The binding threshold of a well with an algebraic tail in three dimensions

(a) A particle in three dimensions has H = −∇² + V with V = gP and P = 1/(1 + r²)² − 4/(1 + r²)⁴ (ħ²/2m = 1). Enclose the coupling g* > 0 above which it has a negative level.
(b) Enclose the coupling g* > 0 above which it has a negative level with angular momentum ℓ = 2. The rest is as in (a).
(c) Enclose the coupling g* > 0 above which it has a negative level with angular momentum ℓ = 3. The rest is as in (a).

Bounds are rounded outwards (lower ones down, upper ones up). Gaps and percentages come from the rounded numbers as printed.

(a) A lowest bound state would be nodeless, and so lie among radial states. Here ∇²ψ = ψ″ + 2ψ′/r, with weight r². Put y = 1/(1 + r²) ∈ (0, 1], so that y′ = −2ry², r² = 1/y − 1 and P = y² − 4y⁴. For real W(r), integrating ‖ψ′ + Wψ‖² by parts gives H = A†A + U, with A = d/dr + W and U = V + div W − W², where div W = W′ + 2W/r. As A†A ≥ 0, H ≥ inf U, and a number lies under U if the difference can be written with no negative term. If U ≥ 0 at some g, nothing binds there or at any smaller g.

At g = 4, W = 4ry² has
  div W = 16y³ − 4y² and W² = 16y³ − 16y⁴
  U = 0 ≥ 0
so g* ≥ 4.

Take ψ = (1 + 2y)φ with φ = y. Averaging over the normalized φ², ⟨yⁿ⁺¹⟩/⟨yⁿ⟩ = (2n + 1)/(2(n + 2)), so ⟨y⟩ = 1/4, ⟨y²⟩ = 1/8, ⟨y³⟩ = 5/64, ⟨y⁴⟩ = 7/128, ⟨y⁵⟩ = 21/512 and ⟨y⁶⟩ = 33/1024. Then
  kinetic = ⟨4y + 28y² + 32y³ − 64y⁴⟩ = 1 + 7/2 + 5/2 − 7/2 = 7/2
  potential/g = ⟨y² + 4y³ − 16y⁵ − 16y⁶⟩ = 1/8 + 5/16 − 21/32 − 33/64 = −47/64
so it binds once g > (7/2)/(47/64) = 224/47, and g* ≤ 224/47 < 4.77.

So 4.00 ≤ g* ≤ 4.77, a gap of 17% of g* itself. Numerically (uncertified) g* ≈ 4.532. On the same scale the lower bound misses it by 12%, and the upper by 5.3%.

(b) Writing ψ = r²Yf(r), with Y a spherical harmonic, makes f a radial function in 7 dimensions, with ∇²f = f″ + 6f′/r and weight r⁶. For real W(r), integrating ‖f′ + Wf‖² by parts gives H = A†A + U, with A = d/dr + W and U = V + div W − W², where div W = W′ + 6W/r.

At g = 39, W = r(4y + 13y²) has
  div W = 20y + 47y² + 52y³ and W² = 16y + 88y² + 65y³ − 169y⁴
  U = 4y − 2y² − 13y³ + 13y⁴ = y(y − 2/3)²(13/3 + 13y) + y(56/27 − 2y) ≥ 0
so g* ≥ 39.

Take f = φ = y⁷. Averaging over the normalized φ², ⟨yⁿ⁺¹⟩/⟨yⁿ⟩ = (2n + 21)/(2(n + 14)), so ⟨y⟩ = 3/4, ⟨y²⟩ = 23/40 and ⟨y⁴⟩ = 3105/8704. Then
  kinetic = ⟨196y − 196y²⟩ = 147 − 1127/10 = 343/10
  potential/g = ⟨y² − 4y⁴⟩ = 23/40 − 3105/2176 = −9269/10880
so it binds once g > (343/10)/(9269/10880) = 373184/9269, and g* ≤ 373184/9269 < 40.27.

So 39.00 ≤ g* ≤ 40.27, a gap of 3.2% of g* itself. Numerically (uncertified) g* ≈ 39.849. On the same scale the lower bound misses it by 2.1%, and the upper by 1.1%.

(c) Writing ψ = r³Yf(r), with Y a spherical harmonic, makes f a radial function in 9 dimensions, with ∇²f = f″ + 8f′/r and weight r⁸. For real W(r), integrating ‖f′ + Wf‖² by parts gives H = A†A + U, with A = d/dr + W and U = V + div W − W², where div W = W′ + 8W/r.

At g = 67, W = r(6y + 17y²) has
  div W = 42y + 97y² + 68y³ and W² = 36y + 168y² + 85y³ − 289y⁴
  U = 6y − 4y² − 17y³ + 21y⁴ = 21y²(y − 1/2)² + 4y(y − 37/32)² + 167y/256 ≥ 0
so g* ≥ 67.

Take f = φ = y¹⁰. Averaging over the normalized φ², ⟨yⁿ⁺¹⟩/⟨yⁿ⟩ = (2n + 31)/(2(n + 20)), so ⟨y⟩ = 31/40, ⟨y²⟩ = 341/560 and ⟨y⁴⟩ = 1147/2944. Then
  kinetic = ⟨400y − 400y²⟩ = 310 − 1705/7 = 465/7
  potential/g = ⟨y² − 4y⁴⟩ = 341/560 − 1147/736 = −24459/25760
so it binds once g > (465/7)/(24459/25760) = 18400/263, and g* ≤ 18400/263 < 69.97.

So 67.00 ≤ g* ≤ 69.97, a gap of 4.3% of g* itself. Numerically (uncertified) g* ≈ 69.404. On the same scale the lower bound misses it by 3.5%, and the upper by 0.82%.